The Lipkin–Meshkov–Glick model with 10 fermions: bounds from sums of squares

Ten fermions occupy two 10-fold levels a distance 1.2 apart, in the multiplet of largest quasi-spin. They have the pair-scattering term −(S₊² + S₋²)/2, an exchange term 0.5 (S_x² + S_y²) and a one-body mixing −0.5 S_x. On the 11 states of S = 5, with [S_x, S_y] = iS_z,
H = −0.5 S_x² + 1.5 S_y² − 0.5 S_x + 1.2 S_z.
Bound the lowest eigenvalue E.

After allowing for any numerical error, bounds are rounded outwards (lower ones down, upper ones up). Gaps and percentages come from the printed numbers, unless stated otherwise.

A coherent state along the unit vector n has ⟨S_x²⟩ = 22.5 n_x² + 2.5, so ⟨H⟩ = −11.25 n_x² + 33.75 n_y² − 2.5 n_x + 6 n_z + 2.5. At n = (√0.9424, 0, −0.24), E ≤ −11.96. At the unrounded minimum the curvatures of ⟨H⟩/S are 4.757 and 18.51, so harmonic fluctuations would lower its −11.969 by (√18.51 − √4.757)²/4, to −13.094 (uncertified). With m the projection on the unrounded best n, the states m = 4 and 3 lie 11.6 and 20.9 above m = 5, and |⟨5|H|3⟩| ≈ 5.13. Mixing m ≥ 3 gives E ≤ −13.162, m ≥ 1 gives E ≤ −13.344 and m ≥ −3 gives E ≤ −13.391.

Berezin–Lieb. H is an integral over coherent-state projectors, which resolve the identity, of a function found by S_x → 6 n_x and S_x² → 6·6.5 n_x² − 3. So E is at least that function's minimum on the sphere. The function is −19.5 n_x² + 58.5 n_y² − 3 n_x + 7.2 n_z − 3. Adding 21.06 (n² − 1) and completing squares, E ≥ −3 − 21.06 − 1.5²/1.56 − 3.6²/21.06 ≥ −26.12.

Real squares. Adding 0.55 times the Casimir S_x² + S_y² + S_z² = 30 gives H + 16.5 = 0.05 S_x² + 2.05 S_y² + 0.55 S_z² − 0.5 S_x + 1.2 S_z. Completing each square, E ≥ −16.5 − 0.25²/0.05 − 0.6²/0.55 ≥ −18.41. Equality would need the sharp values S_x = 5, S_y = 0 and S_z ≈ −1.09, against ΔS_y ΔS_z ≥ |⟨S_x⟩|/2 = 2.5.

Complex squares are positive too, and bring in the commutators:
B = 0.5 S_z − 0.5 iS_y + 0.6, B†B = 0.25 S_y² + 0.25 S_z² − 0.25 S_x + 0.6 S_z + 0.36.
With 0.5 times the Casimir,
H + 15 = 2 S_y² + 0.5 S_z² − 0.5 S_x + 1.2 S_z = B†B/0.5 + r S_y² − 0.6²/0.5,
where r = 2 − 0.5²/0.5 ≈ 1.5 > 0. So E ≥ −15 − 0.6²/0.5 ≥ −15.72.

Diagonalization gives E ≤ −13.39741, which is about 1.43 below the best coherent state's −11.969. Gaps are shares of that 1.43. The ground state's unrounded moments give ⟨B†B/0.5⟩ ≈ 0.71 and ⟨r S_y²⟩ ≈ 1.6. The harmonic estimate is too high by 21%. The best sums of squares of polynomials of degree d in the spin give these bounds, beside the (uncertified) moments of their dual solutions. Each row has its own certificate, which isn't printed, so d = 1 can beat the rounded squares above.
d | operators | E ≥ | gap | ⟨S_x²⟩ | ⟨S_y²⟩ | ⟨S_z²⟩ | ⟨S_x⟩ | ⟨S_z⟩ | time
1 | 4 | −15.70161 | 161% | 28.61 | 0.01 | 1.38 | 0.02 | −1.17 | 30 ms
2 | 9 | −13.42472 | 1.9% | 22.18 | 1.05 | 6.77 | 4.53 | −1.37 | 60 ms
3 | 16 | −13.39761 | 0.014% | 22.14 | 1.08 | 6.78 | 4.58 | −1.37 | 0.2 s
4 | 25 | −13.39742 | 0.00070% | 22.14 | 1.08 | 6.78 | 4.58 | −1.37 | 0.4 s
exact | – | −13.39742 | – | 22.14 | 1.08 | 6.78 | 4.58 | −1.37 | –

For other spins, with the linear terms multiplied by S/5, the energy, that scale and each method's gap are below. The row S = 5 uses the figures above, and the others unrounded ones.
S | E ≤ | scale | Berezin–Lieb | real squares | d = 1 | d = 2
5/2 | −2.97 | 0.900 | 755% | 256% | 174% | 5.8%
5 | −13.39 | 1.43 | 890% | 351% | 161% | 1.9%
10 | −57.87 | 2.64 | 924% | 388% | ≤0.01% | ≤0.01%
20 | −240.82 | 5.12 | 932% | 403% | 0.15% | ≤0.01%